Spin conditions in density-matrix bounds: HCCS, (7e, 6o)

The model geometry is linear, with these bond lengths in Å: C1–S 1.61; C1–C2 1.24; C2–H 1.08. H is the Coulomb Hamiltonian of 7 electrons in the 6 natural orbitals of a ²B₁ CASSCF/cc-pVDZ solution, with 11 inner orbitals (9 a₁, 1 b₁, 1 b₂) kept full. This finite model is defined by its integrals in double precision, and its lower bounds say nothing about the continuum.

Orbitals (C2v labels; main atomic weights):
1 (b₂): S 3pπ
2 (b₂): π(C1–C2); C2 2p 57%, C1 2p 39%
3 (b₁): π(C1–S, C1–C2); C1 2p 50%, C2 2p 29%
4 (b₁): mixed π; S 3p 71%, C2 2p 27%
5 (b₂): π*(C1–C2); C1 2p 50%, C2 2p 44%
6 (b₁): π*(C1–C2); C1 2p 47%, C2 2p 44%

The determinant Φ with occupations |222100⟩ and unpaired spins up lies at −473.7502 hartree. E is H's lowest doublet eigenvalue, in millihartree (mEh) from there, and −E will be called the correlation energy. How much does each way of imposing the spin tighten the lower bound, and can the bounds order the doublet and the quartet of this H?

Energy bounds are rounded outwards (lower ones down, upper ones up). The gaps and percentages that follow come from the printed numbers.

⟨H⟩ is linear in the one- and two-electron density matrices (the moments), so its minimum under conditions that every state obeys is a lower bound, here certified in interval arithmetic. The minimizing moments are called the optimum. With annihilators a, occupations n = a†a and their total N, ⟨B†B⟩ ≥ 0 for any linear combination B of monomials aa (D), a†a† (Q) or a†a (G). For aaa (T1) or a†aa (T2), the three-electron terms cancel in ⟨B†B + BB†⟩ ≥ 0. T2′ is ⟨B†B + CC†⟩ ≥ 0, where C is of type a†aa and B adds single annihilators to it.

Full CI (105 ²B₁ functions) gives a state Ψ with the leading weights |222100⟩ 0.918, |221101⟩ 0.018, |202120⟩ 0.017, |211111⟩ 0.013, |220102⟩ 0.010, |121210⟩ 0.0059 and occupations 1.991, 1.937, 1.931, 1.005, 0.072, 0.066. Another doublet lies only about 2.3 mEh higher, so an optimum may resemble a mixture of states more than Ψ. Ψ proves E ≤ −77.482 and is numerically exact, so a lower bound's gap to that is its own slack. The lowest quartet (⁴B₂, led by |212101⟩ 0.483, |122101⟩ 0.206) is at most 155.848 and the lowest sextet (⁶B₁, led by |211111⟩ 0.991, |121111⟩ 0.0073) is at most 428.9.

With only ⟨X(N − 7)⟩ = 0, for X = 1 or a†a, every spin is admitted. ⟨X(S_z − 1/2)⟩ = 0 admits every S ≥ 1/2. ⟨S²⟩ = 3/4 can also be put on spin-averaged moments. One can also fix ⟨S²⟩ together with any S_z of the doublet. In the top component, S_z = 1/2, which is Ψ's and has 4 ↑ and 3 ↓ electrons, ⟨S₋S₊⟩ = 3/4 − 1/2×3/2 = 0, so ⟨XS₊⟩ = 0 as well.

Lower bounds on E, with gaps over the correlation energy:
imposed | moments | DQG | DQG+T1 | DQG+T1+T2′ | seconds | ⟨S²⟩ at DQG
no spin | 201 | −100.2 (29%) | −87.22 (13%) | −78.972 (1.9%) | 0.1/0.2/0.8 | 0.58
S², averaged | 201 | −96.98 (25%) | −87.15 (12%) | −78.932 (1.9%) | 0.08/0.2/0.9 | 0.75
S_z = 1/2 alone | 498 | −87.75 (13%) | −82.37 (6.3%) | −78.245 (0.98%) | 0.3/0.6/3.7 | 0.76
S², S_z = 1/2, S₊ | 498 | −87.45 (13%) | −82.09 (5.9%) | −78.223 (0.96%) | 0.3/0.6/3.7 | 0.75

The top component closes 49% of the averaged DQG gap.

With S_z = 1/2 alone, the DQG optimum breaks ⟨XS₊⟩ = 0 for X = a†₄↓a₄↑.
term of XS₊ | Ψ | that optimum
a†₁↑a†₄↓a₄↑a₁↓ | 0.000 | 0.000
a†₂↑a†₄↓a₄↑a₂↓ | 0.000 | −0.002
a†₃↑a†₄↓a₄↑a₃↓ | −0.007 | −0.002
n₄↓ − n₄↑n₄↓ | 0.014 | 0.018
a†₄↓a†₅↑a₅↓a₄↑ | 0.000 | 0.002
a†₄↓a†₆↑a₆↓a₄↑ | −0.006 | −0.010
sum | 0.001 (0 before rounding) | 0.006

Even in the top component, the DQG optimum violates T1, for example on orbitals 3 [π(C1–S, C1–C2)], 4 [mixed π] and 6 [π*(C1–C2)]. For B = a₆↓a₄↓a₃↓ (braces are anticommutators), {B†, B} = n₃↓n₄↓n₆↓ + (1−n₃↓)(1−n₄↓)(1−n₆↓) = 1 − n₃↓ − n₄↓ − n₆↓ + n₃↓n₄↓ + n₃↓n₆↓ + n₄↓n₆↓ has the mean 0.001 in Ψ, but −0.019 in that optimum. Alone, this inequality gives E ≥ −86.58, closing 8.7% of the gap.

There too, the DQG optimum violates T2, for example on orbitals 1 [S 3pπ], 2 [π(C1–C2)], 3 [π(C1–S, C1–C2)] and 5, 6 [π*(C1–C2)]. Take B₁ = a†₃↓a₂↓a₁↓ and B₂ = a†₆↓a₅↓a₁↓.
rounded mean of | Ψ | DQG
{B₁†, B₁} = n₁↓n₂↓(1−n₃↓) + (1−n₁↓)(1−n₂↓)n₃↓ = n₃↓ + n₁↓n₂↓ − n₁↓n₃↓ − n₂↓n₃↓ | 0.038 | 0.008
{B₂†, B₂} = n₁↓n₅↓(1−n₆↓) + (1−n₁↓)(1−n₅↓)n₆↓ | 0.029 | 0.006
{B₁†, B₂} = [n₁↓ + (1−n₁↓)]a†₂↓a†₆↓a₅↓a₃↓ = a†₂↓a†₆↓a₅↓a₃↓ | 0.017 | 0.016
In the last column the cross term's size exceeds the Cauchy–Schwarz limit √(0.008×0.006) = 0.007. For B = B₁ − B₂, ⟨B†B + BB†⟩ = 0.008 + 0.006 − 2×0.016 = −0.018, against 0.033 in Ψ. Alone, this 2×2 block gives E ≥ −87.32, closing 1.3% of the gap.

With averaged moments, the DQG optimum violates T1, for example on orbitals 3 [π(C1–S, C1–C2)], 4 [mixed π] and 6 [π*(C1–C2)]. For B = a₆↑a₄↑a₃↑, {B†, B} = n₃↑n₄↑n₆↑ + (1−n₃↑)(1−n₄↑)(1−n₆↑) = 1 − n₃↑ − n₄↑ − n₆↑ + n₃↑n₄↑ + n₃↑n₆↑ + n₄↑n₆↑ has the mean 0.001 in the averaged Ψ, but −0.016 in that optimum.

The quartet is bounded with averaged moments and ⟨S²⟩ = 15/4. With the top component's bounds and the two trial energies, that encloses its height above the doublet.
conditions | quartet ≥ | at least | at most
DQG | 87.6 | 87.6 − (−77.482) = 165.082 | 155.848 − (−87.45) = 243.298
DQG+T1 | 98.1 | 98.1 − (−77.482) = 175.582 | 155.848 − (−82.09) = 237.938
DQG+T1+T2′ | 98.7 | 98.7 − (−77.482) = 176.182 | 155.848 − (−78.223) = 234.071
DQG proves that the doublet is the lower of the two in these orbitals, and the last rung pins the splitting to a width of 57.889, or 25% of the trial energies' difference.